A particle in a polyiamond of 33 triangles

·· ▲A ▼B ▲C ▼D ▲E ▼F ▲G ·· ▲H
·· ▼I ▲J ▼K ▲L ▼M ▲N ▼O ▲P ▼Q
·· ▲R ▼S ▲T ▼U ▲V ▼W ▲X ▼Y ▲Z
▲a ▼b ▲c ▼d ▲e ▼f ·· ▼g ·· ··

These equilateral triangles of side 1 are joined along their common edges. Bound the lowest eigenvalue λ₁ of the continuum −∇² with hard walls. Is the uncorrected Crouzeix–Raviart level a lower bound?

Bounds are rounded outwards (lower ones down, upper ones up), and the tabulated levels μ are rounded down. Gaps and percentages come from the printed numbers.

The area is 33√3/4, so Faber–Krahn gives λ₁ ≥ 1.271. Along the three lattice directions, chord lengths ℓ are at most (5, 4, 4) in J, K, L, M, N, S, T, U, V and W; (4, 4, 4) in C, D and E; (5, 4, 3) in O and X. Each chord costs at least π²/ℓ², |∇ψ|² is 2/3 of the three squared derivatives' sum, and no triangle, listed or not, has a smaller Σ1/ℓ² than the first, so λ₁ ≥ (2π²/3)(1/25 + 1/16 + 1/16) ≥ 1.085.

Crouzeix–Raviart functions are linear on each triangle and match only at edge midpoints. Their lowest level μ obeys μu = 16u − 4s, where s sums u over the other edges of an edge's two triangles. By Collatz–Wielandt, the largest s/u for any positive u on the 40 inner edges bounds μ from below:

edge | u | s | s/u ≤
AB | 13 | 14 + 31 = 45 | 3.462
AI | 14 | 13 + 38 = 51 | 3.643
BC | 31 | 13 + 36 + 61 = 110 | 3.549
CD | 36 | 31 + 61 + 39 = 131 | 3.639
CK | 61 | 31 + 36 + 67 + 87 = 221 | 3.623
DE | 39 | 36 + 36 + 70 = 142 | 3.642
EF | 36 | 39 + 70 + 21 = 130 | 3.612
EM | 70 | 39 + 36 + 93 + 87 = 255 | 3.643
FG | 21 | 36 + 39 = 75 | 3.572
GO | 39 | 21 + 71 + 49 = 141 | 3.616
HQ | 8 | 27 | 3.375
IJ | 38 | 14 + 67 + 57 = 138 | 3.632
JK | 67 | 61 + 38 + 57 + 87 = 243 | 3.627
JS | 57 | 38 + 67 + 38 + 64 = 207 | 3.632
KL | 87 | 61 + 67 + 93 + 95 = 316 | 3.633
LM | 93 | 70 + 87 + 95 + 87 = 339 | 3.646
LU | 95 | 87 + 93 + 82 + 84 = 346 | 3.643
MN | 87 | 70 + 93 + 71 + 83 = 317 | 3.644
NO | 71 | 39 + 87 + 83 + 49 = 258 | 3.634
NW | 83 | 87 + 71 + 78 + 65 = 301 | 3.627
OP | 49 | 39 + 71 + 27 + 40 = 177 | 3.613
PQ | 27 | 8 + 49 + 40 = 97 | 3.593
PY | 40 | 49 + 27 + 44 + 24 = 144 | 3.600
RS | 38 | 57 + 17 + 64 = 138 | 3.632
Rb | 17 | 38 + 9 + 15 = 62 | 3.648
ST | 64 | 57 + 38 + 82 + 56 = 233 | 3.641
TU | 82 | 95 + 64 + 56 + 84 = 299 | 3.647
Td | 56 | 64 + 82 + 28 + 30 = 204 | 3.643
UV | 84 | 95 + 82 + 78 + 51 = 306 | 3.643
VW | 78 | 83 + 84 + 51 + 65 = 283 | 3.629
Vf | 51 | 84 + 78 + 23 = 185 | 3.628
WX | 65 | 83 + 78 + 44 + 30 = 235 | 3.616
XY | 44 | 40 + 65 + 30 + 24 = 159 | 3.614
Xg | 30 | 65 + 44 = 109 | 3.634
YZ | 24 | 40 + 44 = 84 | 3.500
ab | 9 | 17 + 15 = 32 | 3.556
bc | 15 | 17 + 9 + 28 = 54 | 3.600
cd | 28 | 56 + 15 + 30 = 101 | 3.608
de | 30 | 56 + 28 + 23 = 107 | 3.567
ef | 23 | 51 + 30 = 81 | 3.522

So μ ≥ 16 − 4×62/17 = 24/17, from Rb. Liu's bound 1/λ₁ ≤ 1/μ + (0.1893h)² allows for what such functions miss on triangles of side h. With h = 1 it gives λ₁ ≥ 1.343. From above, take a continuous piecewise linear ψ with these values on the lattice with h = 1/2, where dots lie on the wall:

         ·   ·   ·   ·   ·   ·   ·       ·
       ·   3   6   7   8   7   4   ·   ·   ·
     ·   3   8  12  14  13  10   6   ·   0   ·
       ·   6  13  17  17  15  11   6   2   ·
         ·  10  16  18  17  13   8   4   ·
       ·   6  12  15  15  11   7   4   2   ·
     ·   3   8  11  11   8   ·   2   ·   ·   ·
   ·   1   3   5   6   5   ·   ·   ·
 ·   ·   ·   ·   ·   ·   ·       ·

With Σψ² = 4627 and Σψψ′ = 12420 over neighbouring pairs, λ₁ ≤ 32(13881 − 12420)/(13881 + 12420) ≤ 1.778. On finer meshes, the same two methods give:

h | edges | μ | lower | upper | gap/upper | time
1/2 | 179 | 1.5925 | 1.570 | 1.766 | 11% | 20 ms
1/4 | 754 | 1.6360 | 1.6300 | 1.6984 | 4.0% | 30 ms
1/8 | 3092 | 1.65265 | 1.6511 | 1.6763 | 1.5% | 80 ms
1/16 | 12520 | 1.659128 | 1.65874 | 1.66841 | 0.58% | 1.0 s (also bounding λ₂ to λ₅)

Given λ₂ ≥ 3.44 from the last mesh, Lehmann–Goerisch with 2589 quartic functions narrows this to 1.663519 ≤ λ₁ ≤ 1.663560.

At h = 1, μ ≈ 1.476. With λ₁ ≈ 1.66354, and from h = 1 to 1/16, μ/λ₁ − 1 is −11%, −4.3%, −1.7%, −0.65% and −0.27%. So μ isn't seen to exceed λ₁ on these meshes, though only Liu's term guarantees a bound. That term accounts for 24% of the slack at h = 1/2 and 8.1% at 1/16.